A moment hierarchy for spins 3/2 on an 11-site fragment of the body-centred cubic lattice

All 11 sites have spin s = 3/2. H = Σ J Sᵢ·Sⱼ over 16 bonds:
J = 1 on 1–3, 1–4, 2–3, 2–4, 3–5, 3–6, 4–5, 4–6, 6–8, 6–9, 7–8, 7–9, 8–10, 8–11, 9–10, 9–11
It has 4,194,304 states and 288 site symmetries. Enclose its ground-state energy E₀.

Bounds are rounded outwards (lower ones down, upper ones up). Gaps and percentages come from the printed bounds.

Luttinger–Tisza. As a matrix, J + diag(μ) ⪰ 0 for μ = 2 on {1,2,5,7,10,11} and 4 on {3,4,6,8,9}. Then H + ½Σ μSᵢ² is a sum of squares, and E₀ ≥ −½Σ μ s(s+1) = −½(6×2×3.75 + 5×4×3.75) ≥ −60.000. With s² instead, unentangled states have ⟨H⟩ ≥ −36.000.

Or split H into solvable pieces and their symmetry images, and add up the minima. S(A) sums the spins on the sites A:
  S(3,4)·S(1,2,5,6) ≥ −3×(6 + 1) = −21; likewise S(8,9)·S(6,7,10,11)
So E₀ ≥ −2×21 = −42. Luttinger–Tisza's optimum would make S(3,4)·S(1,2,5,6) ≈ −30.0, below its minimum.

From above, couple spins of sizes a and b to c (a ⊗ b → c), step by step. In a coupled state Sᵢ acts as gᵢS(A) (projection theorem), with g = 1 at first. Joining A to B adds the energy K times the product S(A)·S(B), where K = Σ J gᵢgⱼ over the bonds between them:
  Align S(1,2,5,6) to 6: g = 1/4.
  Align S(3,4) to 3: g = 1/2.
  Align S(7,10,11) to 9/2: g = 1/3.
  Align S(8,9) to 3: g = 1/2.
  S(1,2,5,6) with S(3,4), 6 ⊗ 3 → 3: product (12 − 42 − 12)/2 = −21, K = 8×1×(1/4)×(1/2) = 1, energy −21; g scales by (42 − 21)/12 = 7/4 and −3/4.
  S(1…6) with S(7,10,11), 3 ⊗ 9/2 → 15/2: product (63.75 − 12 − 24.75)/2 = 13.5, K = 0, energy 0; g scales by (12 + 13.5)/63.75 = 2/5 and 3/5.
  S(1…7,10,11) with S(8,9), 15/2 ⊗ 3 → 9/2: product (24.75 − 63.75 − 12)/2 = −25.5, K = 2×1×(7/40)×(1/2) + 6×1×(1/5)×(1/2) = 0.775, energy −19.7625.
So E₀ ≤ −21 − 19.7625 = −40.7625, with S = 9/2.

Matrix-product states of spin 9/2 keeping 10, 30 and 37 multiplets (1 s) certify E₀ ≤ −41.515, −41.5182 and −41.5182. From below, minimize ⟨H⟩ over moments that obey ⟨O†O⟩ ≥ 0 for O in a growing span of operators, and two commutator conditions that any ground state meets. Quadratics are Sᵢ·Sⱼ, Sᵢ×Sⱼ and the symmetric traceless tensors SᵢᵃSⱼᵇ (also with i = j). Gaps are relative to the best trial energy, −41.5182:
  the identity and the 11 spins, which is Luttinger–Tisza with the best μ (8 moments, <0.1 s): E₀ ≥ −60.000, gap 45%
  + quadratics on the 16 bonds (40 moments, <0.1 s): E₀ ≥ −42.567, gap 2.5%
  + quadratics on 34 pairs within distance 2 (83 moments, 0.1 s): E₀ ≥ −41.604, gap 0.21%
  + quadratics on all 55 pairs (94 moments, 0.1 s): E₀ ≥ −41.566, gap 0.12%
  + ⟨[H, Sᵢ·Sⱼ×Sₖ]⟩ = 0 (94 moments, <0.1 s): E₀ ≥ −41.553, gap 0.084%
  + ⟨[O†, [H, O]]⟩ ≥ 0 (94 moments, 0.4 s): E₀ ≥ −41.551, gap 0.079%
  + Sᵢ(Sⱼ·Sₖ) and Sᵢ·Sⱼ×Sₖ on connected sites (274 moments, 0.6 s): E₀ ≥ −41.5205, gap 0.0055%
So −3.77460 ≤ E₀/11 ≤ −3.77438. Entanglement gains at least −36 + 41.5182 = 5.5182, and the enclosure's width, 0.0023, is 0.042% of that.

The quadratics gain 18.434 in reaching −41.566. That bound falls to −43.099 (8% of the gain lost) without Sᵢ·Sⱼ, falls to −51.235 (52% of the gain lost) without Sᵢ×Sⱼ and barely changes without the tensors.

Uncertified mean ⟨Sᵢ·Sⱼ⟩ in the last relaxation (trial state in brackets):
  distance 1: −2.66 (−2.66) on 12 pairs like 1–3, −2.41 (−2.41) on 4 pairs like 3–6
  distance 2: 2.25 (2.25) on 6 pairs like 1–2, 2.15 (2.15) on 6 pairs like 1–6, 2.25 (2.25) on 2 pairs like 3–4, 1.76 (1.76) on 4 pairs like 3–8
  distance 3: −1.83 (−1.83) on 12 pairs like 1–8
  distance 4: 1.92 (1.92) on 9 pairs like 1–7
The pieces' gap of 1.2% arises as the trial state's unrounded correlations give S(3,4)·S(1,2,5,6) ≈ −20.76 against −21.

With ⟨H⟩ at most the trial energy, quadratics and commutators certify that in any ground state ⟨Sᵢ·Sⱼ⟩, averaged over the 4 pairs like 3–6, is in [−2.44, −2.4], below the unentangled limit −2.25. Likewise 24.4 ≤ S(S+1) ≤ 25, so the total spin is 9/2. As no loop is frustrated, Lieb–Mattis agrees.